Ground state of 5 logarithmic charges on the interval (−1, 2) beside 3 fixed charges

5 classical unit charges move on the interval (−1, 2), with the pair energy −ln|x − x′|. Each also has the energy U(x) = −(1/2) ln|x + 1| − 2 ln|x| − (3/2) ln|x − 2|, from a charge 1/2 fixed at −1, a charge 2 fixed at 0 and a charge 3/2 fixed at 2. Find the lowest energy E₀, and how many charges lie on each side of 0.

Bounds, including the cost of any other n, are rounded outwards (lower ones down, upper ones up). Gaps come from the printed bounds.

With the order fixed, and the number n of charges left of 0, every term is convex, so the energy lies above its tangent plane and a stationary point is that sector's minimum. Following Stieltjes, let y = Π(x − x_i). The force on x_i from the other mobile charges is y″/(2y′), and must equal U′ = −(1/2)/(x + 1) − 2/x − (3/2)/(x − 2). So (x³ − x² − 2x)y″ + (8x² − 3x − 8)y′ vanishes at all 5 zeros of y, and is a multiple of y. The leading power fixes the factor as 60x + λ, with λ still free.

Moving 60xy to the left leaves a tridiagonal eigenvalue problem for λ:
1 ↦ −60x
x ↦ −52x² − 3x − 8
x² ↦ −42x³ − 8x² − 20x
x³ ↦ −30x⁴ − 15x³ − 36x²
x⁴ ↦ −16x⁵ − 24x⁴ − 56x³
x⁵ ↦ −35x⁵ − 80x⁴
The leading minors of λ minus this matrix, by the three-term recursion, are
λ
λ² + 3λ − 480
λ³ + 11λ² − 1496λ − 3840
λ⁴ + 26λ³ − 2843λ² − 30816λ + 668160
λ⁵ + 50λ⁴ − 3899λ³ − 117528λ² + 2441856λ + 22487040
λ⁶ + 85λ⁵ − 3429λ⁴ − 287273λ³ + 1967416λ² + 147396480λ − 68198400

The last has 6 real roots. Each gives a y with a different n, as isolating its zeros in interval arithmetic shows, so every sector is covered. Σx and E use the unrounded zeros.
λ | Σx | zeros | n | E, at least
−85.383 | −3.149 | −0.972, −0.856, −0.668, −0.44, −0.212 | 5 | 13.4081
−52.94 | −1.121 | −0.964, −0.818, −0.583, −0.304, 1.548 | 4 | 4.5982
−24.762 | 0.64 | −0.953, −0.762, −0.452, 1.138, 1.669 | 3 | −0.2874
0.46 | 2.216 | −0.935, −0.665, 0.775, 1.311, 1.73 | 2 | −1.735173
25.322 | 3.77 | −0.896, 0.504, 0.974, 1.417, 1.771 | 1 | 0.1289
52.302 | 5.456 | 0.333, 0.707, 1.115, 1.498, 1.803 | 0 | 5.6827
Each sector attains its E, so −1.735173 ≤ E₀ ≤ −1.735172, with n = 2. Any other n costs at least 1.4 more. For n = 2, y ≈ x⁵ − 2.216x⁴ − 0.8597x³ + 3.271x² + 0.06292x − 1.094.

Cluster bounds, for comparison. Averaging over all subsets of m charges, E is 20/(m(m − 1)) times the mean energy of a subset in the weaker field tU, with t = (m − 1)/4. The same equation gives a subset's minimum. The last column is the gap per pair, relative to the unit coupling.
m | t | best positions | minimum | factor | lower bound | gap
2 | 1/4 | −0.887, 1.526 | −0.99315 | 10 | −9.932 | 82%
3 | 1/2 | −0.893, 0.855, 1.674 | −1.44620 | 10/3 | −4.821 | 31%
4 | 3/4 | −0.936, −0.604, 1.038, 1.673 | −1.61819 | 5/3 | −2.697 | 9.6%